The Hartree–Fock weight in thiazole, from energy moments

Thiazole, C₃H₃NS, is the planar ring S–CH–N–CH–CH, numbered 1 to 5 in that order. The ring atoms lie on a circle in the yz plane, with z pointing from its centre to S1 and numbers increasing from +z towards +y, and outside bonds are radial. It has S1–C2 = 1.73, C2–N3 = 1.31, N3–C4 = 1.35, C4–C5 = 1.39, C5–S1 = 1.71 and C–H = 1.09 Å. Ĥ is the Coulomb Hamiltonian of 6 π electrons (38 more are frozen) in 5 orbitals: π₁² π₂² π₃² of Hartree–Fock (RHF) in cc-pVDZ, and the 2 virtual π combinations closest to the STO-3G space. Its rounded integrals define a finite-basis problem, not the continuum one. Energies are in mEh, with totals counted from E(RHF) = −567.303 Eh. The Fock levels are π₁ −560 (26% on N3), π₂ −385 (50% on S1), π₃ −340 (31% each on C4 and C5), π₄ 197 (36% on C2) and π₅ 332 (40% on C4). Percentages are uncertified weights of orbitals on atoms and, below, of vectors in excitations i → a of the RHF determinant (only the largest are listed).

ψ is the lowest of 50 ¹A′ states (in Cs), with energy E₀. Bound w = |⟨Φ|ψ⟩|², for the RHF determinant Φ, from its Lanczos coefficients a_k (diagonal) and b_k, which encode its energy moments, and a sharp floor under the second level. Bounds are rounded outwards. Widths are taken from the printed bounds; other table entries, intermediate steps and diagnostics use unrounded values.

As exceptions, (V/D)², the share of the variance and the share of the slack come from the printed numbers.

The second ¹A′ level (32% π₂ → π₄), rounded down, is β = 247. A verified Cholesky factorization of Ĥ − β plus a rank-one term proves that only ψ lies below it (this step needs the whole matrix, and is not timed below). So w is Φ's whole weight below 247. These are the heaviest excitations in ψ, each with the norm V and mean energy D of its part of ĤΦ, and the first-order weight (V/D)² (all uncertified):
excitation | coupling V | energy D | (V/D)² | weight in ψ
π₃² → π₄² | 78 | 620 | 0.016 | 0.015
π₁ π₃ → π₄ π₅ | 75 | 1018 | 0.0054 | 0.011
π₂ π₃ → π₄ π₅ | 65 | 847 | 0.0059 | 0.0054
π₁ π₂ → π₄ π₅ | 50 | 1129 | 0.0020 | 0.0045
π₂² → π₄² | 59 | 738 | 0.0064 | 0.0044

Their V² make up 55% of the variance, b₁² = 198.78². With a₁ = 0, Cantelli's inequality gives w ≥ 247²/(247² + 198.78²) ≈ 0.606. Next, a₂ = 830.97, so the Ritz values are 415.485 ∓ √(415.485² + 198.78²) = −45.10 and 876.07. As E₀ is below the first, averaging (Ĥ − 876.07)² in Φ gives w ≤ (198.78² + 876.07²)/921.17² ≈ 0.952 (Gauss). For the other side, the pivots of the Lanczos matrix minus β start from d₁ = −247, with d₂ = 830.97 − 247 + 198.78²/247 = 743.9. Closing the chain with a* = β + b₂²/d₂ = 247 + 311.94²/743.9 = 377.8 makes β an eigenvalue, with the levels −59.2, 247 and 1021 (Gauss–Radau) and the lowest eigenvector (1, −0.2978, 0.2126). No spectrum with these moments has less weight below β (Chebyshev–Markov–Stieltjes), so w ≥ 1/(1 + 0.2978² + 0.2126²) ≈ 0.881.

Repeating this for 7 steps (0.3 ms to find a_k and b_k), the lowest levels also enclose E₀ (Lehmann, Ritz). The last column uses the uncertified w = 0.93535:
k | a_k | b_k | d_k | a* | E₀ ≥ | E₀ ≤ | w ≥ | w ≤ | width/(1 − w)
1 | 0 | 199 | −247 | 87 | −160.0 | 0 | 0.606 | 1 | 6.1
2 | 831 | 312 | 744 | 378 | −59.2 | −45.1 | 0.881 | 0.952 | 1.1
3 | 1262 | 490 | 885 | 518 | −51.2 | −49.0 | 0.925 | 0.940 | 0.23
4 | 1329 | 523 | 810 | 584 | −50.07 | −49.69 | 0.9333 | 0.9366 | 0.051
5 | 1407 | 519 | 823 | 574 | −49.883 | −49.815 | 0.93501 | 0.93572 | 0.011
6 | 1053 | 424 | 479 | 623 | −49.860 | −49.846 | 0.93527 | 0.93545 | 0.0028
7 | 1007 | 308 | 385 | 493 | −49.8553 | −49.8533 | 0.935327 | 0.935357 | 0.00046

At k = 3, 69% of the slack is in the lower bound, whose spectrum puts 0.025 at 247. The true second level has 0.00012, and the heaviest excited levels have 0.0093 at 539 (43% π₃² → π₄²), 0.012 at 581 (20% π₂² → π₄²) and 0.0089 at 884 (28% π₁ π₂ → π₄²), uncertified. Lowering β to 99 or 10 would leave w ≥ 0.897 or 0.758. Knowing E₀ = −49.85 would give Eckart's w ≥ 247/296.85 ≈ 0.832, and Gordon's w ≤ 1/(1 + (49.85/198.78)²) ≈ 0.941, and then [0.9264, 0.9364] at k = 2, [0.9340, 0.9356] at k = 3 and [0.93511, 0.93541] at k = 4.